A sum of squares for the XY model in a field on an open chain of four sites

Each site has a spin ½ with Pauli matrices X, Y, Z, and a string is a product of these. Enclose the lowest eigenvalue E₀ of
  (a) H = −X₁X₂ − X₂X₃ − X₃X₄ − 2Y₁Y₂ − 2Y₂Y₃ − 2Y₃Y₄ − Z₁ − Z₂ − Z₃ − Z₄
  (b) H = 4X₁X₂ + 4X₂X₃ + 4X₃X₄ + 3Y₁Y₂ + 4Y₂Y₃ + 3Y₃Y₄ − 3X₁ − 3X₂ − 3X₃ − 3X₄

Bounds are rounded outwards (lower ones down, upper ones up). Unless stated otherwise, percentages come from the rounded numbers as printed.

(a) Giving each term its own lowest eigenvalue, E₀ ≥ −13. The aim is to write the energy as a constant plus squares A†A, whose means cannot be negative. H is unchanged by the site permutation (1 4)(2 3). Average the ground state over the group that this generates, and write ≃ between operators that then have equal means. Then H ≃ −2X₁X₂ − X₂X₃ − 4Y₁Y₂ − 2Y₂Y₃ − 2Z₁ − 2Z₂. In A†A, two strings with real coefficients leave a cross term only if they commute, and a relative factor i reverses that. Take
  A₁ = 8 − 2X₁X₂ − 8Y₂Y₃ + iY₂X₃ − 3iY₂Z₃X₄
    A₁†A₁ = 142 − 32X₁X₂ − 128Y₂Y₃ + 4X₁Z₂X₃ − 12X₁Z₂Z₃X₄ − 16Z₃ − 48X₃X₄ ≃ 142 − 80X₁X₂ − 128Y₂Y₃ + 4X₁Z₂X₃ − 12X₁Z₂Z₃X₄ − 16Z₂
  A₂ = 4 − 4X₃X₄ − 8Z₃ + 2iX₂Y₃ − 9iX₃Y₄ + iX₁Z₂Y₃
    A₂†A₂ = 182 − 32X₃X₄ − 64Z₃ + 16X₂Z₃X₄ − 72Z₄ + 8X₁Z₂Z₃X₄ − 32X₂X₃ − 144Y₃Y₄ − 16X₁Z₂X₃ ≃ 182 − 32X₁X₂ − 64Z₂ − 72Z₁ + 8X₁Z₂Z₃X₄ − 32X₂X₃ − 144Y₁Y₂
Let W = A₁†A₁ + 2A₂†A₂, and compare it with the energy term by term:
operator | coefficient in W | in 72H
X₁X₂ | −80 + 2·(−32) = −144 | −144
X₂X₃ | 2·(−32) = −64 | −72
Y₁Y₂ | 2·(−144) = −288 | −288
Y₂Y₃ | −128 | −144
Z₁ | 2·(−72) = −144 | −144
Z₂ | −16 + 2·(−64) = −144 | −144
X₁Z₂X₃ | 4 | 0
X₁Z₂Z₃X₄ | −12 + 2·8 = 4 | 0
1 | 142 + 2·182 = 506 | 0
So 72H ≃ W − 506 − 8X₂X₃ − 16Y₂Y₃ − 4X₁Z₂X₃ − 4X₁Z₂Z₃X₄. As ⟨W⟩ ≥ 0 and no string's mean exceeds 1 in size, E₀ ≥ (−506 − 8 − 16 − 4 − 4)/72 = −269/36 ≥ −7.4723.

For an upper bound, take these blocks side by side (unnormalized, with Z = 1 on ↑):
  −5i|↑↑⟩ + 5|↑↓⟩ + 4|↓↑⟩ + 2i|↓↓⟩ on sites 1 and 2, with ⟨Z₁⟩ = 3/7, ⟨X₂⟩ = 0, ⟨Y₂⟩ = 33/35, ⟨Z₂⟩ = 6/35, ⟨X₁X₂⟩ = 2/7, ⟨Y₁Y₂⟩ = 6/7
  −5i|↑↑⟩ + 4|↑↓⟩ + 5|↓↑⟩ + 2i|↓↓⟩ on sites 3 and 4, with ⟨X₃⟩ = 0, ⟨Y₃⟩ = 33/35, ⟨Z₃⟩ = 6/35, ⟨Z₄⟩ = 3/7, ⟨X₃X₄⟩ = 2/7, ⟨Y₃Y₄⟩ = 6/7
A term's mean is the product of its parts' means in the blocks. This gives ⟨H⟩ = −2/7 − 2/7 − 2·(6/7) − 2·(33/35)·(33/35) − 2·(6/7) − 3/7 − 6/35 − 6/35 − 3/7 = −8548/1225 ≤ −6.9779.

Hence −7.4723 ≤ E₀ ≤ −6.9779, a gap of 7.1% of the trial energy's depth below the spectrum's mean (at 0). Numerically (uncertified) E₀ ≈ −7.2456, so the upper bound has 54% of the slack. Of the unrounded lower bound's slack in the ground state, in shares rounded to add up, the squares in turn hold 13%, 27%, and the leftover terms 60%.

(b) Term by term, E₀ ≥ −34. Average as before. Then H ≃ 8X₁X₂ + 4X₂X₃ + 6Y₁Y₂ + 4Y₂Y₃ − 6X₁ − 6X₂. Take
  A₁ = 12 + 6X₁X₂ + 3Y₁Y₂ + 3Y₂Y₃ − 8X₁ − 8X₂ + X₃ + iY₂Z₃ − 2iZ₂Y₃ − 3iX₂Z₃Y₄
    A₁†A₁ = 341 + 272X₁X₂ + 72Y₁Y₂ + 106Y₂Y₃ − 288X₁ − 276X₂ + 18X₃ − 36Z₁Z₂ + 12X₁X₂X₃ − 12X₁Z₂Z₃ − 72X₁Y₂Y₃ + 18Y₁Y₃ + 6Y₁Y₂X₃ + 12Y₁X₂Y₃ − 18Y₁Z₂Z₃Y₄ − 16X₁X₃ − 20X₂X₃ + 20Z₂Z₃ − 6X₂Y₃Y₄ − 12Y₂X₃Y₄ ≃ 341 + 272X₁X₂ + 72Y₁Y₂ + 106Y₂Y₃ − 288X₁ − 258X₂ − 36Z₁Z₂ + 12X₁X₂X₃ − 12X₁Z₂Z₃ − 72X₁Y₂Y₃ + 18Y₁Y₃ − 18Y₁Z₂Z₃Y₄ − 16X₁X₃ − 20X₂X₃ + 20Z₂Z₃
  A₂ = 9 + 5X₂X₃ + Y₂Y₃ + 5Y₃Y₄ + iY₁Z₂X₃ + Z₃Z₄
    A₂†A₂ = 134 + 90X₂X₃ + 18Y₂Y₃ + 90Y₃Y₄ + 18Z₃Z₄ − 10Z₂Z₃ + 10Y₁Y₂ + 10Y₂Y₄ + 10Y₁Z₂Z₃Y₄ − 10X₃X₄ − 2Y₁Z₂Y₃Z₄ ≃ 134 + 90X₂X₃ + 18Y₂Y₃ + 100Y₁Y₂ + 18Z₁Z₂ − 10Z₂Z₃ + 10Y₁Y₃ + 10Y₁Z₂Z₃Y₄ − 10X₁X₂ − 2Y₁Z₂Y₃Z₄
  A₃ = 3Y₁Y₂ − 6Y₂Y₃ − 6X₁ − 8X₂ − iY₁Z₂ − 2iZ₂Y₃ + 3iY₂Z₃X₄ + 3Z₂Z₃
    A₃†A₃ = 168 − 32Y₁Y₃ − 18X₂ + 72X₁Y₂Y₃ + 36X₃X₄ + 36X₂X₃ + 96X₁X₂ − 12Z₁Z₂ − 36X₁Z₂Z₃ + 16Y₁Y₂ + 32Y₂Y₃ + 48Z₂Z₃X₄ − 12X₂X₃X₄ − 12X₃ + 18X₂X₄ ≃ 168 − 32Y₁Y₃ − 30X₂ + 72X₁Y₂Y₃ + 132X₁X₂ + 36X₂X₃ − 12Z₁Z₂ + 12X₁Z₂Z₃ + 16Y₁Y₂ + 32Y₂Y₃ − 12X₁X₂X₃ + 18X₁X₃
Let W = A₁†A₁ + 2A₂†A₂ + A₃†A₃:
operator | in W | in 48H
X₁X₂ | 272 + 2·(−10) + 132 = 384 | 384
X₂X₃ | −20 + 2·90 + 36 = 196 | 192
Y₁Y₂ | 72 + 2·100 + 16 = 288 | 288
Y₂Y₃ | 106 + 2·18 + 32 = 174 | 192
X₁ | −288 | −288
X₂ | −258 − 30 = −288 | −288
Z₁Z₂ | −36 + 2·18 − 12 = −12 | 0
X₁X₂X₃ | 12 − 12 = 0 | 0
X₁Z₂Z₃ | −12 + 12 = 0 | 0
X₁Y₂Y₃ | −72 + 72 = 0 | 0
Y₁Y₃ | 18 + 2·10 − 32 = 6 | 0
Y₁Z₂Z₃Y₄ | −18 + 2·10 = 2 | 0
X₁X₃ | −16 + 18 = 2 | 0
Z₂Z₃ | 20 + 2·(−10) = 0 | 0
Y₁Z₂Y₃Z₄ | 2·(−2) = −4 | 0
1 | 341 + 2·134 + 168 = 777 | 0
So 48H ≃ W − 777 − 4X₂X₃ + 18Y₂Y₃ − 6Y₁Y₃ − 2Y₁Z₂Z₃Y₄ − 2X₁X₃ + 4Y₁Z₂Y₃Z₄ + 12Z₁Z₂. Thus E₀ ≥ (−777 − 4 − 18 − 6 − 2 − 2 − 4 − 12)/48 = −275/16 = −17.1875.

For an upper bound, take these blocks side by side:
  |↑↑↑⟩ − 6|↑↑↓⟩ + 7|↑↓↑⟩ + 2|↑↓↓⟩ − 2|↓↑↑⟩ − 7|↓↑↓⟩ + 6|↓↓↑⟩ − |↓↓↓⟩ on sites 1, 2 and 3, with ⟨X₁⟩ = 8/9, ⟨X₂⟩ = −1/9, ⟨X₃⟩ = 8/45, ⟨Y₃⟩ = 0, ⟨X₁X₂⟩ = −8/45, ⟨Y₁Y₂⟩ = −4/9, ⟨X₂X₃⟩ = −8/9, ⟨Y₂Y₃⟩ = −44/45
  |↑⟩ + |↓⟩ on site 4, with ⟨X₄⟩ = 1, ⟨Y₄⟩ = 0
This gives ⟨H⟩ = 4·(−8/45) + 4·(−8/9) + 4·(8/45) + 3·(−4/9) + 4·(−44/45) − 3·(8/9) − 3·(−1/9) − 3·(8/45) − 3 = −44/3 ≤ −14.6666.

Hence −17.1875 ≤ E₀ ≤ −14.6666, a gap of 17% of the trial energy's depth below the spectrum's mean (at 0). Numerically E₀ ≈ −16.2339, so the upper bound has 62% of the slack. The squares hold 22%, 9%, 12%, and the leftover terms 57%.